A lower bound worked in full for HBSH⁻, (4e, 4o)

The model geometry is planar Cs, with these bond lengths in Å: B–S 1.86; B–H1 1.26; S–H2 1.37. Angles: H1–B–S 94°, H2–S–B 104°. Dihedral: H1–B–S–H2 180°. H is the Coulomb Hamiltonian of 4 electrons in the 4 natural orbitals of a ¹A′ CASSCF/cc-pVDZ solution, with 10 inner orbitals (8 a′, 2 a″) kept full.

Orbitals (Cs labels; main atomic weights):
1 (a′): σ(B–H1); H1 1s 55%, B 2p 33%
2 (a′): on B; B 2s 54%, B 2p 43%
3 (a″): B 2pπ
4 (a′): σ*(B–H1); H1 1s 44%, B 2p 39%

With E_pq = Σ_σ a†_pσ a_qσ, and leaving out the constant energy of the nuclei and inner orbitals, H = Σ h_pq E_pq + ½ Σ (pq|rs)(E_pq E_rs − δ_qr E_ps). The integrals below, rounded to whole millihartrees (mEh), define this finite model, whose lower bounds say nothing about the continuum. Those not related to them by permutation symmetry are zero.
h₁₁ = −1502, h₂₂ = −1152, h₃₃ = −993, h₄₄ = −823, h₁₂ = 94, h₁₄ = −65, h₂₄ = 57
(11|11) = 597, (22|22) = 466, (33|33) = 452, (44|44) = 607, (11|22) = 317, (11|33) = 343, (11|44) = 576, (22|33) = 429, (22|44) = 352, (33|44) = 372
(12|12) = 13, (13|13) = 14, (14|14) = 140, (23|23) = 85, (24|24) = 26, (34|34) = 15
(11|12) = −10, (11|14) = −54, (11|24) = −46, (12|14) = −17, (12|22) = −13, (12|24) = 12, (12|33) = −18, (12|44) = −7, (13|23) = −18, (13|34) = 13, (14|22) = 66, (14|24) = 12, (14|33) = 70, (14|44) = −50, (22|24) = 15, (23|34) = −11, (24|44) = −39

Enclose its lowest singlet energy E by a trial state and a certificate short enough to check.

Energy bounds are rounded outwards (lower ones down, upper ones up), and floors on eigenvalues and the certificate's constant are rounded down. Gaps come from the printed energies.

The determinant Φ with occupations |2200⟩ has E₀ = 2h₁₁ + 2h₂₂ + (11|11) + (22|22) + 4(11|22) − 2(12|12) = −3003. These orthogonal functions have its spin:
E₃₂²Φ/2, with coupling to Φ (23|23) = 85, lies −2h₂₂ + 2h₃₃ − (22|22) + (33|33) − 4(11|22) + 4(11|33) + 2(12|12) − 2(13|13) = 406 above it
E₄₁²Φ/2, with coupling to Φ (14|14) = 140, lies −2h₁₁ + 2h₄₄ − (11|11) + (44|44) − 4(11|22) + 4(22|44) + 2(12|12) − 2(24|24) = 1482 above it
E₃₁²E₄₂²Φ/4, with coupling to Φ 0
On Φ and these, H − E₀ has the lower triangle [0; 85, 406; 140, 0, 1482; 0, 140, 85, 1888]. The coefficients 1, −0.2, −0.09, 0.02 give E ≤ −3003 − 31.6266/1.0485 ≤ −3033.16. Full CI, which is numerically exact, gives E ≤ −3034.105, so the correlation energy E₀ − E is 31.105 mEh.

On 4 electrons, H is a sum over pairs of K = (h + h′)/3 + v, where h and h′ act on the pair's two electrons and v is their repulsion. A singlet has on average 3 singlet and 3 triplet pairs. Each costs at least K's lowest eigenvalue for its spin (the D condition). The normalized pair 11 has 2×(−1502)/3 + 597 = −404.3, and 12 has (−1502 − 1152)/3 + 317 ± 13. Here are K's blocks, as rounded lower triangles, each with a floor on its eigenvalues that was proved by exact elimination.
Singlet 11, 12, 14, 22, 24, 33, 44: [−404.3; 30.2, −554.7; −107.0, −44.0, −59.0; 13.0, 25.9, 17.0, −302.0; −24.0, 56.3, 36.3, 48.1, −280.3; 14.0, −25.5, 18.4, 85.0, −15.6, −210.0; 140.0, 17.0, −101.4, 26.0, −28.3, 15.0, 58.3] ≥ −577.7
Singlet 13, 23, 34: [−474.7; −4.7, −201.0; 61.3, 8.0, −218.3] ≥ −488.8
Triplet 12, 14, 24: [−580.7; −10.0, −339.0; −32.3, 12.3, −332.3] ≥ −585.2
Triplet 13, 23, 34: [−502.7; 31.3, −371.0; −35.3, −30.0, −248.3] ≥ −512.8
So E ≥ −3×577.7 − 3×585.2 = −3488.7, a gap of 1461% of the correlation energy.

Holes give the Q condition. The full shell has the Fock elements F₁₁ = −1502 + 597 + 2×317 − 13 + 2×343 − 14 + 2×576 − 140 = 1400, F₂₂ = −1152 + 466 + 2×317 − 13 + 2×429 − 85 + 2×352 − 26 = 1386, F₃₃ = −993 + 452 + 2×343 − 14 + 2×429 − 85 + 2×372 − 15 = 1633, F₄₄ = −823 + 607 + 2×576 − 140 + 2×352 − 26 + 2×372 − 15 = 2203, F₁₂ = 27, F₁₄ = 78 and F₂₄ = −31, and the energy tr(h + F) = 2152. Its 4 holes have −F for h and the same repulsion, and form 3 singlet and 3 triplet pairs.
Singlet 11, 12, 14, 22, 24, 33, 44: [−336.3; −26.9, −598.7; −113.1, −52.7, −485.0; 13.0, −31.1, 17.0, −458.0; −24.0, 52.0, −4.0, 35.8, −818.3; 14.0, −25.5, 18.4, 85.0, −15.6, −636.7; 140.0, 17.0, −107.5, 26.0, −40.5, 15.0, −861.7] ≥ −929.3
Singlet 13, 23, 34: [−654.0; −45.0, −492.3; 57.0, −0.7, −891.7] ≥ −904.9
Triplet 12, 14, 24: [−624.7; −18.7, −765.0; −28.0, −28.0, −870.3] ≥ −881.3
Triplet 13, 23, 34: [−682.0; −9.0, −662.3; −31.0, −21.3, −921.7] ≥ −927.6
So E ≥ 2152 − 3×929.3 − 3×927.6 = −3418.7, a gap of 1236%.

Subtracting squares first does better. Let γ_pq = ⟨E_pq⟩ and Γ_pq,rs = Σ_στ ⟨a†_pσ a†_qτ a_sτ a_rσ⟩ = Γ_qp,sr = Γ_rs,pq in a real state, so that ⟨H⟩ = Σ h_pq γ_pq + ½ Σ (pr|qs) Γ_pq,rs. ‖B‖² is ⟨B†B⟩ summed over any spin components, P†_pq = a†_p↑a†_q↓ + a†_q↑a†_p↓ (one term if p = q), T†_pq creates a normalized triplet pair, and σ_pq = a†_p σ a_q with Pauli's matrices.
s₁ = ‖P†₁₁ − 0.57P†₁₄ + 0.11P†₄₄‖² = 1.6619 − 1.3249γ₁₁ − 0.337γ₄₄ + 1.2654γ₁₄ + 0.5Γ₁₁,₁₁ + 0.3249Γ₁₄,₁₄ + 0.3249Γ₁₄,₄₁ + 0.00605Γ₄₄,₄₄ − 1.14Γ₁₁,₁₄ + 0.11Γ₁₁,₄₄ − 0.1254Γ₁₄,₄₄
s₂ = ‖P†₂₂ − 0.22P†₁₂ + 0.21P†₃₃ + 0.07P†₁₄‖² = 1.1507 − 0.0533γ₁₁ − 1.0484γ₂₂ − 0.0441γ₃₃ − 0.0049γ₄₄ + 0.44γ₁₂ + 0.0308γ₂₄ + 0.0484Γ₁₂,₁₂ + 0.0484Γ₁₂,₂₁ + 0.0049Γ₁₄,₁₄ + 0.0049Γ₁₄,₄₁ + 0.5Γ₂₂,₂₂ + 0.02205Γ₃₃,₃₃ − 0.0308Γ₁₂,₁₄ − 0.44Γ₁₂,₂₂ − 0.0924Γ₁₂,₃₃ − 0.0308Γ₁₂,₄₁ + 0.14Γ₁₄,₂₂ + 0.0294Γ₁₄,₃₃ + 0.21Γ₂₂,₃₃
s₃ = ‖σ₂₂ − 0.95σ₁₂‖² = 5.7075γ₂₂ − 1.805Γ₁₂,₁₂ − 0.9025Γ₁₂,₂₁ − 3Γ₂₂,₂₂ + 5.7Γ₁₂,₂₂
s₄ = ‖T†₁₄ − 0.4T†₁₂‖² = 3.48 − 1.74γ₁₁ − 0.24γ₂₂ − 1.5γ₄₄ + 1.2γ₂₄ + 0.08Γ₁₂,₁₂ − 0.08Γ₁₂,₂₁ + 0.5Γ₁₄,₁₄ − 0.5Γ₁₄,₄₁ − 0.4Γ₁₂,₁₄ + 0.4Γ₁₂,₄₁
s₅ = ‖P†₁₄ − 0.7P†₁₂ − 0.23P†₂₂‖² = 3.0329 − 1.49γ₁₁ − 0.5429γ₂₂ − γ₄₄ − 0.322γ₁₂ + 1.4γ₂₄ + 0.49Γ₁₂,₁₂ + 0.49Γ₁₂,₂₁ + Γ₁₄,₁₄ + Γ₁₄,₄₁ + 0.02645Γ₂₂,₂₂ − 1.4Γ₁₂,₁₄ + 0.322Γ₁₂,₂₂ − 1.4Γ₁₂,₄₁ − 0.46Γ₁₄,₂₂
s₆ = ‖P†₁₁ + 0.22P†₂₂ + 0.16P†₃₃‖² = 1.074 − γ₁₁ − 0.0484γ₂₂ − 0.0256γ₃₃ + 0.5Γ₁₁,₁₁ + 0.0242Γ₂₂,₂₂ + 0.0128Γ₃₃,₃₃ + 0.22Γ₁₁,₂₂ + 0.16Γ₁₁,₃₃ + 0.0352Γ₂₂,₃₃
s₇ = ‖σ₄₄‖² = 3γ₄₄ − 3Γ₄₄,₄₄
s₈ = ‖σ₂₂ − 0.57σ₁₄‖² = 3γ₂₂ + 0.9747γ₄₄ − 0.6498Γ₁₄,₁₄ − 0.3249Γ₁₄,₄₁ − 3Γ₂₂,₂₂ + 2.28Γ₁₂,₂₄ + 1.14Γ₁₂,₄₂
s₉ = ‖P†₁₁ − 0.13P†₂₄ + 0.11P†₄₄‖² = 1.0459 − γ₁₁ − 0.0169γ₂₂ − 0.029γ₄₄ + 0.0286γ₂₄ + 0.5Γ₁₁,₁₁ + 0.0169Γ₂₄,₂₄ + 0.0169Γ₂₄,₄₂ + 0.00605Γ₄₄,₄₄ − 0.26Γ₁₁,₂₄ + 0.11Γ₁₁,₄₄ − 0.0286Γ₂₄,₄₄
s₁₀ = ‖E₂₃ − 0.55E₁₃ + 0.22E₃₂‖² = 0.0484γ₂₂ + 1.3025γ₃₃ + 0.3025Γ₁₃,₃₁ + 1.0484Γ₂₃,₃₂ − 0.242Γ₁₂,₃₃ − 1.1Γ₁₃,₃₂ + 0.44Γ₂₂,₃₃

In ⟨H⟩ − 179s₁ − 311s₂ − 20.6s₃ − 116.5s₄ − 49s₅ − 41s₆ − 122s₇ − 9.3s₈ − 77s₉ − 16s₁₀, these coefficients change:
constant: −1.6619×179 − 1.1507×311 − 3.48×116.5 − 3.0329×49 − 1.074×41 − 1.0459×77 ≥ −1333.95
γ₁₁: −1502 + 1.3249×179 + 0.0533×311 + 1.74×116.5 + 1.49×49 + 41 + 77 ≈ −854.55
γ₂₂: −1152 + 1.0484×311 − 5.7075×20.6 + 0.24×116.5 + 0.5429×49 + 0.0484×41 − 3×9.3 + 0.0169×77 − 0.0484×16 ≈ −914.35
γ₃₃: −993 + 0.0441×311 + 0.0256×41 − 1.3025×16 ≈ −999.08
γ₄₄: −823 + 0.337×179 + 0.0049×311 + 1.5×116.5 + 49 − 3×122 − 0.9747×9.3 + 0.029×77 ≈ −910.23
γ₁₂: 188 − 0.44×311 + 0.322×49 ≈ 66.94
γ₁₄: −130 − 1.2654×179 ≈ −356.51
γ₂₄: 114 − 0.0308×311 − 1.2×116.5 − 1.4×49 − 0.0286×77 ≈ −106.18
Γ₁₁,₁₁: 298.5 − 0.5×179 − 0.5×41 − 0.5×77 = 150
Γ₁₂,₁₂: 317 − 0.0484×311 + 1.805×20.6 − 0.08×116.5 − 0.49×49 ≈ 305.8
Γ₁₂,₂₁: 13 − 0.0484×311 + 0.9025×20.6 + 0.08×116.5 − 0.49×49 ≈ 1.85
Γ₁₃,₃₁: 14 − 0.3025×16 = 9.16
Γ₁₄,₁₄: 576 − 0.3249×179 − 0.0049×311 − 0.5×116.5 − 49 + 0.6498×9.3 ≈ 415.11
Γ₁₄,₄₁: 140 − 0.3249×179 − 0.0049×311 + 0.5×116.5 − 49 + 0.3249×9.3 ≈ 92.59
Γ₂₂,₂₂: 233 − 0.5×311 + 3×20.6 − 0.02645×49 − 0.0242×41 + 3×9.3 ≈ 164.91
Γ₂₃,₃₂: 85 − 1.0484×16 ≈ 68.23
Γ₂₄,₂₄: 352 − 0.0169×77 ≈ 350.7
Γ₂₄,₄₂: 26 − 0.0169×77 ≈ 24.7
Γ₃₃,₃₃: 226 − 0.02205×311 − 0.0128×41 ≈ 218.62
Γ₄₄,₄₄: 303.5 − 0.00605×179 + 3×122 − 0.00605×77 ≈ 667.95
Γ₁₁,₁₄: −108 + 1.14×179 = 96.06
Γ₁₁,₂₂: 13 − 0.22×41 = 3.98
Γ₁₁,₂₄: −34 + 0.26×77 = −13.98
Γ₁₁,₃₃: 14 − 0.16×41 = 7.44
Γ₁₁,₄₄: 140 − 0.11×179 − 0.11×77 = 111.84
Γ₁₂,₁₄: −92 + 0.0308×311 + 0.4×116.5 + 1.4×49 ≈ 32.78
Γ₁₂,₂₂: −26 + 0.44×311 − 5.7×20.6 − 0.322×49 ≈ −22.36
Γ₁₂,₂₄: 24 − 2.28×9.3 ≈ 2.8
Γ₁₂,₃₃: −36 + 0.0924×311 + 0.242×16 ≈ −3.39
Γ₁₂,₄₁: −34 + 0.0308×311 − 0.4×116.5 + 1.4×49 ≈ −2.42
Γ₁₂,₄₂: 132 − 1.14×9.3 ≈ 121.4
Γ₁₃,₃₂: −36 + 1.1×16 = −18.4
Γ₁₄,₂₂: 24 − 0.14×311 + 0.46×49 = 3
Γ₁₄,₃₃: 26 − 0.0294×311 ≈ 16.86
Γ₁₄,₄₄: −100 + 0.1254×179 ≈ −77.55
Γ₂₂,₃₃: 85 − 0.21×311 − 0.0352×41 − 0.44×16 ≈ 11.21
Γ₂₄,₄₄: −78 + 0.0286×77 ≈ −75.8
Sharing each, unrounded, among its equal moments gives new integrals, and a new K.
Singlet 11, 12, 14, 22, 24, 33, 44: [−269.70; 1.64, −281.98; −16.10, −2.52, −80.56; 3.98, −0.03, 2.12, −279.74; −9.89, 2.68, 16.16, −3.81, −232.80; 7.44, −2.40, 11.92, 11.21, −15.56, −228.81; 111.84, 16.97, −138.87, 26.00, −78.62, 15.00, 729.08] ≥ −282.74
Singlet 13, 23, 34: [−265.71; −16.04, −140.58; 23.58, −28.70, −249.44] ≥ −282.63
Triplet 12, 14, 24: [−285.68; −0.10, −265.74; 0.12, −7.84, −282.19] ≥ −285.70
Triplet 13, 23, 34: [−284.03; 2.36, −277.03; 2.42, 6.70, −279.44] ≥ −285.31
So E ≥ −1333.95 − 3×282.74 − 3×285.70 = −3039.27, a gap of 17%, and with the short trial state −3039.27 ≤ E ≤ −3033.16.

What each square buys, with the weights optimized afresh each time:
square | E ≥ with those up to it | E ≥ with all but it
s₁ | −3309 | −3131.0
s₂ | −3219.0 | −3176.9
s₃ | −3161.6 | −3154.1
s₄ | −3083.2 | −3130.3
s₅ | −3072.7 | −3069.3
s₆ | −3060.0 | −3054.8
s₇ | −3057.4 | −3052.0
s₈ | −3048.8 | −3053.6
s₉ | −3044.2 | −3047.9
s₁₀ | −3039.1 | −3044.2

A semidefinite program over all squares of aa, a†a† and a†a (DQG) certifies −3034.606 (a gap of 1.6%, in 0.03 s). Adding T1 and T2′, the sums of two squares of cubic operators whose three-electron terms cancel, gives −3034.106 (exact but for rounding).